Weighted Anderson clusters for the spin-(½, 1) Heisenberg two-leg ladder with four-spin exchange

Each cell n ∈ ℤ has spins aₙ and bₙ of lengths ½ and 1 (ħ = 1), and

H = Σₙ [aₙ·aₙ₊₁ + bₙ·bₙ₊₁ + 2 aₙ·bₙ + 0.25 (aₙ·aₙ₊₁)(bₙ·bₙ₊₁)].

Bound the ground-state energy per cell, e, by sharing each coupling among its copies in a finite cluster, equally and then optimally.

Gaps come from the printed, rounded bounds.

If the translates of K add up to H, then e is at least K's lowest level. All bounds are verified and rounded outwards. On the consecutive sites a₁, b₁, a₂, b₂ (written a₁…b₂), equal shares give

K = a₁·a₂ + b₁·b₂ + a₁·b₁ + a₂·b₂ + (1/4) (a₁·a₂)(b₁·b₂).

For total spin 0, with a₁ + b₁ of length ½ or 3/2, the matrix is [[−10/3, −25√2/48], [−25√2/48, −41/48]]. The sectors of K begin at −(67 + √2129)/32 ≈ −3.536 for total spin 0 (2 multiplets), −2.701 for 1 (4), −0.857 for 2 (3) and 2.3125 for 3 (1). So e ≥ −3.536.

On b₁…b₃, equal shares give

K = a₂·a₃ + (1/2) (b₁·b₂ + b₂·b₃) + a₂·b₂ + a₃·b₃ + (1/4) (a₂·a₃)(b₂·b₃).

The sectors of K begin at −2.636 for total spin 0 (4 multiplets), −3.1805 for 1 (9), −2.149 for 2 (8), −0.523 for 3 (4) and 2.3125 for 4 (1). So e ≥ −3.181.

The lowest multiplet has ⟨b₁·b₂⟩ = −1.35 and ⟨b₂·b₃⟩ = −1.21; ⟨a₂·b₂⟩ = −0.83 and ⟨a₃·b₃⟩ = −0.92. To first order, moving part of a positive coupling to a copy with a higher mean raises the level. Optimizing and rounding gives

K = a₂·a₃ + 0.5 b₁·b₂ + 0.5 b₂·b₃ + 1.4 a₂·b₂ + 0.6 a₃·b₃ + 0.25 (a₂·a₃)(b₂·b₃).

The sectors of K begin at −2.664 for total spin 0, −3.1634 for 1, −2.359 for 2, −0.838 for 3 and 2.3125 for 4. So e ≥ −3.164. This cluster's −3.163 in the table below uses the shares before rounding.

Matrix-product states of bond dimension χ give e ≤ −2.833 (χ = 2), −2.972 (χ = 4), −3.004 (χ = 8), −3.010 (χ = 16), −3.011 (χ = 32) and −3.012 (χ = 48). For 9 of the 14 clusters tried, picked by their results, the table has the lower bound with equal shares, that level's total spin, and the bound with optimized shares. A gap is the distance to −3.012 as a fraction of |e| ≈ 3.012.

cluster | spins | states | equal shares | total spin | gap | optimized | gap | time
a₁…b₂ | 4 | 36 | −3.536 | 0 | 17% | −3.536 | 17% | 0.01 s
b₁…b₃ | 5 | 108 | −3.181 | 1 | 5.6% | −3.163 | 5.0% | 0.02 s
b₁…a₄ | 6 | 216 | −3.156 | 3/2 | 4.8% | −3.136 | 4.1% | 0.08 s
b₁…b₄ | 7 | 648 | −3.176 | ½ | 5.4% | −3.114 | 3.4% | 0.2 s
a₁…b₄ | 8 | 1296 | −3.196 | 0 | 6.1% | −3.111 | 3.3% | 0.5 s
a₁…a₅ | 9 | 2592 | −3.161 | ½ | 4.9% | −3.100 | 2.9% | 0.7 s
b₁…b₅ | 9 | 3888 | −3.108 | 1 | 3.2% | −3.064 | 1.7% | 0.8 s
b₁…a₆ | 10 | 7776 | −3.093 | 3/2 | 2.7% | −3.061 | 1.6% | 2 s
a₁…a₆ | 11 | 15552 | −3.101 | 1 | 3.0% | −3.058 | 1.5% | 7 s

So −3.058 ≤ e ≤ −3.012. The lower bound comes from the row a₁…a₆, whose shares are listed below. On a₁…a₅ optimizing gains 0.061. With the rest kept equal, reweighting aₙ·aₙ₊₁ and bₙ·bₙ₊₁ alone recovers 41% of the unrounded gain; aₙ·bₙ alone, 37%; (aₙ·aₙ₊₁)(bₙ·bₙ₊₁) alone, 0.4% (separate gains need not add up).

On a₁…a₆, the rounded shares below, listed from left to right, prove e ≥ −3.058. At the optimum, some state of the lowest level gives all copies of a term one mean. The means are uncertified.

term | copies' means at equal shares | new shares | common mean at the optimum | trial state
aₙ·aₙ₊₁ | −0.23, −0.25, −0.24, −0.22, −0.27 | 0.07, 0.26, 0.31, 0.29, 0.07 | −0.232 | −0.227
bₙ·bₙ₊₁ | −1.31, −1.11, −1.12, −1.30 | 0.15, 0.33, 0.35, 0.17 | −1.165 | −1.122
aₙ·bₙ | −0.95, −0.85, −0.87, −0.85, −0.90 | 0.05, 0.46, 0.72, 0.59, 0.18 | −0.889 | −0.889
(aₙ·aₙ₊₁)(bₙ·bₙ₊₁) | 0.50, 0.46, 0.46, 0.47 | 0.02, 0.06, 0.07, 0.1 | 0.473 | 0.465

Periodic rings have the uncertified energies per cell −3.1098 for 4 cells (below [−3.058, −3.012]), −2.8623 for 5 (above) and −3.0524 for 6 (inside).

With coupling J on (aₙ·aₙ₊₁)(bₙ·bₙ₊₁), the cluster b₁…b₃ has these rounded best shares. The upper bounds use χ ≤ 16.

J | equal-share bound | shares of bₙ·bₙ₊₁ | aₙ·bₙ | e ≥ | e ≤
0.125 | −3.253 | 0.5, 0.5 | 1.5, 0.5 | −3.238 | −3.069
0.375 | −3.116 | 0.45, 0.55 | 1.4, 0.6 | −3.094 | −2.953
0.5 | −3.059 | 0.4, 0.6 | 1.4, 0.6 | −3.033 | −2.898
0.75 | −2.965 | 0.4, 0.6 | 1.4, 0.6 | −2.927 | −2.795